A one-dimensional cluster A₂B₂C with contact forces

The real line holds two bosons A of mass 1, two bosons B of mass 1 and one particle C of mass 1. H = Σpᵢ²/2mᵢ + Σgᵢⱼδ(xᵢ − xⱼ) over ten pairs (ħ = 1), where g(AA) = −3, g(AB) = −2, g(AC) = −3, g(BB) = −4 and g(BC) = −3. Is A₂B₂C stable, and where is the bottom E of its spectrum?

Decimal bounds, including those on the margin of stability, are rounded outwards (lower ones down, upper ones up). Percentages come from the printed bounds.

A pair of reduced mass μ has the cusp exp(−κ|x|), with κ = −μg: κ(AA) = 3 × 1/2 = 3/2, κ(AB) = 2 × 1/2 = 1, κ(AC) = 3 × 1/2 = 3/2, κ(BB) = 4 × 1/2 = 2 and κ(BC) = 3 × 1/2 = 3/2. So A₂ is bound at −½ × 3/2 × 3 = −9/4, AB is bound at −½ × 1 × 2 = −1, AC is bound at −½ × 3/2 × 3 = −9/4, B₂ is bound at −½ × 2 × 4 = −4 and BC is bound at −½ × 3/2 × 3 = −9/4.

Hall–Post: the internal kinetic energy is the sum of the pairs' relative ones with weights (mᵢ + mⱼ)/5, and each weight divides that pair's energy. That gives E ≥ −(9/4)/(2/5) − 4 × 1/(2/5) − 2 × (9/4)/(2/5) − 4/(2/5) − 2 × (9/4)/(2/5) = −385/8 = −48.1250.

Barta: E is at least the least Hψ/ψ of any positive ψ. The product ψ of the ten cusps cancels every δ, and decays in each gap at the rate a = Σκ of the pairs spanning it. With vᵢ = −∂ᵢ ln ψ/mᵢ, the 16 orderings up to reflection have
ordering | a | v | Hψ/ψ = −Σ½mv² | probability, rounded to sum to 1
AABBC | 5, 7, 17/2, 6 | −5, −2, −3/2, 5/2, 6 | −147/4 | 0.0699
AABCB | 5, 7, 17/2, 11/2 | −5, −2, −3/2, 3, 11/2 | −141/4 | 0.0763
AACBB | 5, 7, 7, 11/2 | −5, −2, 0, 3/2, 11/2 | −123/4 | 0.0926
ABABC | 5, 17/2, 17/2, 6 | −5, −7/2, 0, 5/2, 6 | −159/4 | 0.0576
ABACB | 5, 17/2, 17/2, 11/2 | −5, −7/2, 0, 3, 11/2 | −153/4 | 0.0628
ABBAC | 5, 17/2, 8, 6 | −5, −7/2, 1/2, 2, 6 | −155/4 | 0.0612
ABBCA | 5, 17/2, 8, 5 | −5, −7/2, 1/2, 3, 5 | −143/4 | 0.0734
ABCAB | 5, 17/2, 17/2, 11/2 | −5, −7/2, 0, 3, 11/2 | −153/4 | 0.0628
ABCBA | 5, 17/2, 17/2, 5 | −5, −7/2, 0, 7/2, 5 | −149/4 | 0.0346
ACABB | 5, 8, 7, 11/2 | −5, −3, 1, 3/2, 11/2 | −135/4 | 0.0810
ACBAB | 5, 8, 17/2, 11/2 | −5, −3, −1/2, 3, 11/2 | −147/4 | 0.0667
BAABC | 11/2, 17/2, 17/2, 6 | −11/2, −3, 0, 5/2, 6 | −163/4 | 0.0523
BAACB | 11/2, 17/2, 17/2, 11/2 | −11/2, −3, 0, 3, 11/2 | −157/4 | 0.0571
BABAC | 11/2, 17/2, 8, 6 | −11/2, −3, 1/2, 2, 6 | −159/4 | 0.0556
BACAB | 11/2, 17/2, 17/2, 11/2 | −11/2, −3, 0, 3, 11/2 | −157/4 | 0.0286
BBAAC | 11/2, 7, 8, 6 | −11/2, −3/2, −1, 2, 6 | −147/4 | 0.0675
The least value, in BAABC, proves E ≥ −163/4 = −40.7500. The probabilities go as 1/Πa, halved for ABCBA and BACAB with no separate mirror image, and averaging with their unrounded values gives E ≤ −36.8545.

The v need not be a gradient. Squaring ∂ᵢ + mᵢvᵢ proves E ≥ −max Σ½mv² whenever the separation speeds of two neighbours, before and after their exchange, add up to at least −2g: 6 for AA, 4 for AB, 6 for AC, 8 for BB and 6 for BC. The optimum rounds to this, with v reversed and negated in mirror images.
ordering | v | Σ½mv²
AABBC | −5.13, −2.13, −1.29, 2.71, 5.84 | 36.9838
AABCB | −5.2, −2.2, −1.15, 2.84, 5.71 | 36.9361
AACBB | −5.4, −2.4, −0.07, 1.94, 5.94 | 36.98605
ABABC | −4.93, −3.22, −0.06, 2.46, 5.76 | 36.95305
ABACB | −5.02, −3.15, −0.2, 2.84, 5.54 | 36.96005
ABBAC | −4.92, −3.44, 0.56, 2.04, 5.78 | 36.9618
ABBCA | −4.99, −3.59, 0.41, 2.96, 5.22 | 36.98315
ABCAB | −5.06, −3.26, −0.02, 2.94, 5.39 | 36.96365
ABCBA | −5, −3.45, 0, 3.45, 5 | 36.9025
ACABB | −5.35, −2.91, 0.76, 1.76, 5.76 | 36.9717
ACBAB | −5.25, −2.91, −0.15, 2.85, 5.45 | 36.93905
BAABC | −5.21, −2.92, 0.08, 2.28, 5.75 | 36.9689
BAACB | −5.19, −3.06, −0.06, 2.88, 5.41 | 36.9329
BABAC | −5.33, −2.81, 0.3, 2.1, 5.76 | 36.9913
BACAB | −5.26, −3.06, 0, 3.06, 5.26 | 37.0312
BBAAC | −5.65, −1.65, −0.76, 2.24, 5.8 | 36.9401
In AACBB, for instance, AA has 2 × 3 = 6, AC has 2.33 + 3.67 = 6 with ACABB, CB has 2.01 + 3.99 = 6 with AABCB and BB has 2 × 4 = 8. Hence E ≥ −37.0312.

For an upper bound, let the rate in a gap depend freely on the two groups that it separates: a = 5.1 for A–AB₂C, 5.5 for B–A₂BC, 5.9 for C–A₂B₂, 7.3 for A₂–B₂C, 8.4 for AB–ABC, 8 for AC–AB₂, 7.3 for B₂–A₂C and 8.4 for BC–A₂B.
ordering | probability, rounded to sum to 1 | v | Σ½mv² | contacts Σga
AABBC | 0.0688 | −5.1, −2.2, −1.1, 2.5, 5.9 | 36.56 | −15.3 − 14.6 − 33.6 − 17.7 = −81.2
AABCB | 0.0738 | −5.1, −2.2, −1.1, 2.9, 5.5 | 35.36 | −15.3 − 14.6 − 25.2 − 16.5 = −71.6
AACBB | 0.0849 | −5.1, −2.2, 0, 1.8, 5.5 | 32.17 | −15.3 − 21.9 − 21.9 − 22 = −81.1
ABABC | 0.0598 | −5.1, −3.3, 0, 2.5, 5.9 | 38.98 | −10.2 − 16.8 − 16.8 − 17.7 = −61.5
ABACB | 0.0641 | −5.1, −3.3, 0, 2.9, 5.5 | 37.78 | −10.2 − 16.8 − 25.2 − 16.5 = −68.7
ABBAC | 0.0628 | −5.1, −3.3, 0.4, 2.1, 5.9 | 38.14 | −10.2 − 33.6 − 16 − 17.7 = −77.5
ABBCA | 0.0726 | −5.1, −3.3, 0.4, 2.9, 5.1 | 35.74 | −10.2 − 33.6 − 24 − 15.3 = −83.1
ABCAB | 0.0641 | −5.1, −3.3, 0, 2.9, 5.5 | 37.78 | −10.2 − 25.2 − 25.2 − 11 = −71.6
ABCBA | 0.0346 | −5.1, −3.3, 0, 3.3, 5.1 | 36.90 | −10.2 − 25.2 − 25.2 − 10.2 = −70.8
ACABB | 0.0775 | −5.1, −2.9, 0.7, 1.8, 5.5 | 34.20 | −15.3 − 24 − 14.6 − 22 = −75.9
ACBAB | 0.0673 | −5.1, −2.9, −0.4, 2.9, 5.5 | 36.62 | −15.3 − 24 − 16.8 − 11 = −67.1
BAABC | 0.0554 | −5.5, −2.9, 0, 2.5, 5.9 | 39.86 | −11 − 25.2 − 16.8 − 17.7 = −70.7
BAACB | 0.0594 | −5.5, −2.9, 0, 2.9, 5.5 | 38.66 | −11 − 25.2 − 25.2 − 16.5 = −77.9
BABAC | 0.0582 | −5.5, −2.9, 0.4, 2.1, 5.9 | 39.02 | −11 − 16.8 − 16 − 17.7 = −61.5
BACAB | 0.0297 | −5.5, −2.9, 0, 2.9, 5.5 | 38.66 | −11 − 25.2 − 25.2 − 11 = −72.4
BBAAC | 0.0670 | −5.5, −1.8, −0.7, 2.1, 5.9 | 36.60 | −22 − 14.6 − 24 − 17.7 = −78.3
The unrounded entries give E ≤ −36.9058, and sums of 3, 8 and 24 such functions, with identical particles told apart and then symmetrized, give −36.9169, −36.9308 and −36.9324 (1.2 s).

Against E ≤ −36.9324, relative gaps are 30% for Hall–Post, 10% for Barta and 0.082% for the unrounded v, whose bound is −36.9627 (30 ms). Uncertified, the optimum's multipliers (and the trial state) give probability 0.077 (0.082) to AACBB, 0.073 (0.075) to ACABB and 0.072 (0.073) to ABBCA, the trial state's three likeliest orderings, while ⟨δ⟩ is 2.68 (2.68) for AA, 2.52 (2.53) for AB, 2.77 (2.76) for AC, 3.02 (3.01) for BB and 2.84 (2.83) for BC.

The same bound on the fragments gives thresholds of at least −20.4788 for A + AB₂C, at least −17.9790 for B + A₂BC, at least −16.0564 for C + A₂B₂, at least −13.4623 for A₂ + B₂C, −13 for B₂ + A₂C, at least −9.7827 for AC + AB₂, at least −8.2074 for AB + ABC and at least −7.7968 for BC + A₂B. So A₂B₂C is stable, by at least 16.4536, or about 45% of |E|.